N-representability conditions beyond T1 and T2: 7 electrons in 6 orbitals of S₄⁺ as a straight chain with spacing 2.50 Å

S₄⁺, as a straight chain with spacing 2.50 Å. It lies along z. We keep 7 electrons in 6 localized ROHF/6-31G* orbitals of the doublet, and freeze the other 56. Filled in the mean field: 1 = πx(S2–S3), 2 = πy(S2–S3), 3 = py(S1). Half filled: 4 = pz(S1) − sp(S2) + sp(S3) + pz(S4). Empty: 5 = px(S1) − px(S2) + px(S3) − px(S4), 6 = py(S1) − py(S2) + py(S3) − py(S4).

H = Σ h_pq E_pq + ½ Σ (pq|rs)(E_pq E_rs − δ_qr E_ps), where E_pq = a_p†a_q + b_p†b_q, and a and b annihilate up and down electrons. Our bounds are for this finite model, defined by these rounded integrals, with h_pq = h_qp, (pq|rs) = (qp|rs) = (rs|pq) and all others zero. All energies are in millihartree.
h11 = −2171, h22 = −2163, h33 = −1829, h44 = −2064, h55 = −1993, h66 = −1959, h15 = 67, h23 = −44, h26 = 74, h36 = 102
(11|11) = 336, (11|22) = 309, (11|33) = 168, (11|44) = 270, (11|55) = 291, (11|66) = 270, (22|22) = 336, (22|33) = 172, (22|44) = 270, (22|55) = 270, (22|66) = 291, (33|33) = 396, (33|44) = 201, (33|55) = 189, (33|66) = 199, (44|44) = 274, (44|55) = 253, (44|66) = 253, (55|55) = 269, (55|66) = 250, (66|66) = 269
(12|12) = 14, (13|13) = 2, (14|14) = 12, (15|15) = 105, (16|16) = 10, (23|23) = 18, (24|24) = 12, (25|25) = 10, (26|26) = 105, (34|34) = 7, (35|35) = 4, (36|36) = 58, (45|45) = 12, (46|46) = 12, (56|56) = 10
(11|23) = −1, (11|36) = −50, (22|23) = −1, (22|36) = −58, (33|15) = −33, (33|23) = 15, (33|26) = −34, (33|36) = 89, (44|23) = −1, (44|36) = −24, (55|23) = −1, (55|36) = −29, (66|23) = −1, (66|36) = −33
(12|35) = −4, (12|56) = 11, (13|16) = −4, (13|25) = −4, (15|23) = −36, (15|26) = 86, (15|36) = −13, (16|25) = 10, (23|26) = −43, (23|36) = 6, (26|36) = −14, (34|46) = −2, (35|56) = −2

We want a narrow window on the energy E of the lowest doublet. What should we reach for if even the three-index conditions T1 and T2 aren't enough? The variational 2-RDM (two-electron reduced density matrix) lower bound, or bootstrap, is a semidefinite program. Its unknowns are the one- and two-body moments (expectation values), and it minimizes ⟨H⟩ under conditions that the true state meets. The moments that it finds, the minimizer, need not be those of any state. They can be taken real, and averaged over spin rotations and the changes of orbitals' signs that leave H unchanged. For an open shell, averaging over rotations makes the program smaller but the bound weaker. We start with the sum rules ⟨N⟩ = 7, ⟨E_pq N⟩ = 7⟨E_pq⟩ and ⟨S²⟩ = ¾, and with ⟨O†O⟩ ≥ 0 for every O that removes two electrons (the P condition), adds two (Q) or moves one (G). Once we have added the three-index conditions, we set a target for the gap. At each step we try several further conditions, and keep the cheapest that meets the target, or else the cheapest that gains at least half as much as the best.

For orbital 1, say, n1 = E11, m1 = 2 − n1, q1 = n1 − 1, S1 is its spin, and z1, s1 and d1 project on zero, single and double occupation. A configuration lists the number of electrons in each orbital. The upper bound comes from a trial state, here the lowest doublet eigenvector, at −9487.449. Its main configurations, with their weights rounded down, are 221200 45.2%, 021220 9.4%, 111211 8.3%, 201202 7.0%, 212200 6.2%, 220201 4.2%. Numbers are computed in floating point unless they are called proved. Proved bounds are rounded outwards. Unproved energies and gains can be off by 1 in their last digit, as we round them so that they add up. Working uses the printed numbers, an expectation value given without working uses the unrounded moments, and a 0 may be a small number rounded.

P, Q and G give −9506.065, which leaves a gap of 18.616. We show a few of the moments, rounded, in units of 10⁻³. We mostly pick ones that differ a lot from the trial state's, or that a test below depends on.
moment | meaning | trial state | minimizer
m4 | holes in orbital 4 | 10 | 256
q3 | excess electrons in py(S1) | 72 | 307
s3 | py(S1) singly occupied | 804 | 518
m1q3 | holes in πx(S2–S3) times excess electrons in py(S1) | 41 | −106
m4n6 | holes in orbital 4 times electrons in orbital 6 | 9 | 236
q3m4 | excess electrons in py(S1) times holes in orbital 4 | 1 | 215
E51E62 | electrons from πx(S2–S3) to orbital 5 and from πy(S2–S3) to orbital 6 | −177 | −394
Against the trial state, the minimizer changes the terms of H that move no electrons by +7.47. Among the others, it saves most on moving two electrons from πx(S2–S3) and πy(S2–S3) to orbitals 5 and 6 (−33.97), then an electron from py(S1) to orbital 6 (−11.62).

Erdahl's T1 condition is ⟨O†O + OO†⟩ ≥ 0 for any sum O of products of three annihilators. The three-body terms cancel. T2 is like T1, but for products of a creator followed by two annihilators. The negative eigenvalues of the whole T1 matrix, over spin orbitals, add up to −1264 in those units, with most weight on products of the orbitals 236 (15%), 135 (9%), 356 (8%) and 125 (8%). Those of T2 add up to −6525, led by 6†36 (4%), 6†26 (3%), 6†15 (3%) and 3†26 (3%).

To find the numbered tests, we scan thousands of simple inequalities at the minimizer, and pick a few that it breaks, favouring short ones with a large estimated gain.

(1) An odd number of electrons in orbitals 2, 3, 4 and 6 leaves a net spin. With Y = m2 − q3 + m4 − n6 and T = S2 + S3 − S4 + S6, Y + 2Tz is odd, so its square is at least 1, and averaging over rotations gives 3Y² + 4T² ≥ 3.
⟨Y²⟩ = ⟨1 + m2 + m4 + n6 + 2 z2 − s3 + 2 z4 + 2 d6 − 2 m2q3 + 2 m2m4 − 2 m2n6 − 2 q3m4 + 2 q3n6 − 2 m4n6⟩ = 1000 + 541 + 256 + 446 + 2(112) − 518 + 2(31) + 2(170) − 2(259) + 2(217) − 2(644) − 2(215) + 2(−23) − 2(236) = 31
⟨T²⟩ = ⟨¾ s2 + ¾ s3 + ¾ s4 + ¾ s6 + 2 S2·S3 − 2 S2·S4 + 2 S2·S6 − 2 S3·S4 + 2 S3·S6 − 2 S4·S6⟩ = ¾(317) + ¾(518) + ¾(195) + ¾(105) + 2(−39) − 2(53) + 2(1) − 2(−10) + 2(−82) − 2(39) ≈ 447
⟨3Y² + 4T² − 3⟩ = 3(31) + 4(447) − 3000 = −1119, which is impossible. The trial state gives 661.

(2) This tests the amplitude for moving an electron from py(S1) to orbital 6 with the T2 operators u = E13a3, v = E13a6 and w = E16a3, writing (u,v) for ⟨u†v + vu†⟩.
(u,u) = ⟨½ − ½ q3 − ½ s3 + ½ m1q3⟩ = 35
(v,v) = ⟨1 − ½ m1 − q3 − ½ n6 + ½ m1q3 + ½ m1n6 + ½ q3n6 − 2 S1·S3⟩ = 320
(w,w) = ⟨1 − ½ m1 − q3 − ½ n6 + ½ m1q3 + ½ m1n6 + ½ q3n6 − 2 S1·S6⟩ = 282
(u,v) = ⟨−½ E63m3 + ½ E63m1 − ½ E61E13⟩ = −124
(u,w) = ⟨−½ E63m3 + ½ E61E13⟩ = −97
(v,w) = ⟨−½ + ¼ m1 + ½ q3 + ¼ n6 − ¼ m1q3 − ¼ m1n6 − ¼ q3n6 + S1·S3 + S1·S6 − S3·S6⟩ = −70
For O = 2u + v + w, (O,O) = 4(35) + 320 + 282 + 4(−124) + 4(−97) + 2(−70) = −282, which is impossible. The trial state gives 148.

T2′ extends T2 by letting each of its two squares add its own single annihilators, on any of the same orbitals, to O.
Adding all of T1, which costs 2695, leaves 11.267. Adding all of T2′ as well, which costs 30201, leaves 4.236.

Step 1. Together they give −9491.685, which leaves a gap of 4.236. We set a target of 0.15. The unit is now 10⁻⁴.
moment | meaning | trial state | minimizer
m4 | holes in orbital 4 | 96 | 747
S2·S3 | spin correlation of πy(S2–S3) and py(S1) | −148 | −432
S2·S4 | spin correlation of πy(S2–S3) and orbital 4 | 0 | 73
S4·S5 | spin correlation of orbital 4 and orbital 5 | 0 | 84
E61E52 | electrons from πx(S2–S3) to orbital 6 and from πy(S2–S3) to orbital 5 | −3877 | −3024
Against the trial state, the minimizer changes the terms of H that move no electrons by +0.78. Among the others, it saves most on moving two electrons from πx(S2–S3) and πy(S2–S3) to orbitals 5 and 6 (−9.11).

(3) While orbital 4 holds one electron, the other orbitals have spin 0 or 1, to make ½ in all. Then S4·S = ½(S² + S4² − (S − S4)²) is ¾ or −¼. So S4·S ≤ ¾ s4.
⟨S4·S⟩ = ⟨¾ s4 + S1·S4 + S2·S4 + S3·S4 + S4·S5 + S4·S6⟩ = ¾(537) + 54 + 73 + 55 + 84 + 61 ≈ 730
⟨¾ s4 − S4·S⟩ = ¾(537) − 730 ≈ −327, which is impossible. The trial state gives 0.

We can ask that a few orbitals have a positive reduced density matrix, with only the electron numbers and spins that the other orbitals can complete. Its higher moments are new unknowns, shared with any other condition on those orbitals. Three-positivity is ⟨O†O⟩ ≥ 0 for every O with terms of degree one and three, with the three-body moments as new unknowns.
A condition's cost is its number of Lagrange multipliers: one for an equation or inequality, and r(r + 1)/2 for each spin block with r rows, which makes 2034 for P, Q and G. Its least eigenvalue is that of its matrix at the current minimizer, in the moments' units, with a row for each distinct product of operators. Its gain is the rise in the bound when we add it and solve again. A density matrix has a row for each allowed state. Higher moments are chosen to make the least eigenvalue as large as possible, even where kept conditions share them.
To search for good orbitals for a type and size of condition, we find its least eigenvalue on up to 20 sets, and try those where it is lowest. Other candidates may just take the orbitals of a numbered test.
condition | cost | least eigenvalue | gain
(3) alone | 1 | – | 0.236
density matrix of {2,3,6} | 104 | −3.5 | 0.240
density matrix of {1,2,3,6} | 846 | −1.4 | 0.674
density matrix of {1,4,5,6} | 846 | −1.6 | 0.218
density matrix of {2,4,5,6} | 846 | −1.7 | 0.118
density matrices of all triples | 2080 | −3.5 | 0.325
three-positivity on {2,3,4,6} | 5732 | −17 | 0.176
three-positivity on {1,2,3,4,6} | 21330 | −19 | 0.416
three-positivity on {1,2,3,5,6} | 21330 | −56 | 3.587
We keep three-positivity on {1,2,3,5,6}, and the gap falls to 0.649.

Step 2.
moment | meaning | trial state | minimizer
m4 | holes in orbital 4 | 96 | 438
q3 | excess electrons in py(S1) | 715 | 1006
S2·S3 | spin correlation of πy(S2–S3) and py(S1) | −148 | −309
E63 | an electron from py(S1) to orbital 6 | 521 | 405
E63² | a pair from py(S1) to orbital 6 | −612 | −772

The Brillouin conditions are ⟨[H, E_pq]⟩ = 0, which holds in any eigenstate.
condition | cost | least eigenvalue | gain
Brillouin conditions | 15 | – | 0.000
density matrix of {3,4,5} | 104 | −0.59 | 0.010
density matrix of {1,2,3,6} | 846 | −0.19 | 0.224
density matrix of {1,2,4,5} | 846 | −0.66 | 0.113
density matrix of {1,4,5,6} | 846 | −1.2 | 0.117
density matrix of {2,4,5,6} | 846 | −1.1 | 0.084
three-positivity on {3,4,5,6} | 5732 | −6.7 | 0.022
three-positivity on {1,3,4,5,6} | 21330 | −7.5 | 0.048
three-positivity on {2,3,4,5,6} | 21330 | −9.6 | 0.109
We keep the density matrix of {1,2,3,6}, and the gap falls to 0.425.

Step 3.
moment | meaning | trial state | minimizer
m4 | holes in orbital 4 | 96 | 317
q3m4 | excess electrons in py(S1) times holes in orbital 4 | 13 | 216
S2·S3 | spin correlation of πy(S2–S3) and py(S1) | −148 | −235
E63 | an electron from py(S1) to orbital 6 | 521 | 447
E63² | a pair from py(S1) to orbital 6 | −612 | −722

condition | cost | least eigenvalue | gain
density matrix of {1,4,5} | 104 | −0.54 | 0.020
density matrix of {1,2,4,5} | 846 | −0.52 | 0.091
density matrix of {1,4,5,6} | 846 | −0.76 | 0.089
density matrix of {2,4,5,6} | 846 | −0.76 | 0.050
three-positivity on {3,4,5,6} | 5732 | −4.4 | 0.006
three-positivity on {1,3,4,5,6} | 21330 | −5.0 | 0.027
three-positivity on {2,3,4,5,6} | 21330 | −5.9 | 0.048
We keep the density matrix of {1,2,4,5}, and the gap falls to 0.334.

Step 4.
moment | meaning | trial state | minimizer
m4 | holes in orbital 4 | 96 | 257
z4 | orbital 4 empty | 48 | 80
S2·S3 | spin correlation of πy(S2–S3) and py(S1) | −148 | −214
S3·S4 | spin correlation of py(S1) and orbital 4 | 0 | 27
E63 | an electron from py(S1) to orbital 6 | 521 | 475
Against the trial state, the minimizer changes the terms of H that move no electrons by +0.40. Among the others, it saves most on moving an electron from py(S1) to orbital 6 (−0.61), then two electrons from πx(S2–S3) and πy(S2–S3) to orbitals 5 and 6 (−0.49), then a pair from py(S1) to orbital 6 (−0.43).

(4) The spin of py(S1) can couple to orbital 4 only while that holds one electron, and S3·S4 is −¾ in a singlet and ¼ in a triplet. So S3·S4 ≤ ¼ s4.
⟨¼ s4 − S3·S4⟩ = ¼(96) − 27 = −3, which is impossible. The trial state gives 0.

condition | cost | least eigenvalue | gain
(4) for every choice of orbitals | 30 | – | 0.001
density matrix of {2,3,4} | 104 | −1.2 | 0.002
density matrix of {1,4,5,6} | 846 | −0.46 | 0.032
density matrix of {2,3,4,5} | 846 | −0.44 | 0.008
density matrix of {3,4,5,6} | 846 | −0.56 | 0.031
three-positivity on {3,4,5,6} | 5732 | −5.2 | 0.005
three-positivity on {1,2,3,4,6} | 21330 | −5.6 | 0.036
three-positivity on {2,3,4,5,6} | 21330 | −7.3 | 0.027
We keep the density matrix of {1,4,5,6}, and the gap falls to 0.302.

We stop here, at our limit of four steps.

These four additions cost 23868, and fall short of the target. Leaving out each addition in turn would lose 3.135, 0.186, 0.034 and 0.032. With our additions but without T2′, the gap would be 0.384. For the member of the multiplet with Sz = S, which S₊ annihilates, instead of the average over rotations, P, Q, G, T1 and T2′ alone would leave 2.635.

For the conditions that we kept, the Lagrange multipliers write H as a constant plus terms with nonnegative expectation values (a sum-of-squares certificate, too long to print). Rounding them and the trial state, checking in exact arithmetic and rounding the result outwards proves −9487.751 ≤ E ≤ −9487.449.
Evaluating the certificate in the trial state shows where the remaining gap is, rounded so as to add up: 0.024 in Q, 0.004 in all of T1, 0.070 in all of T2′, 0.165 in three-positivity on {1,2,3,5,6}, 0.024 in the density matrix of {1,2,3,6}, 0.005 in the density matrix of {1,2,4,5} and 0.010 in the density matrix of {1,4,5,6}. The other conditions have under 0.001 each.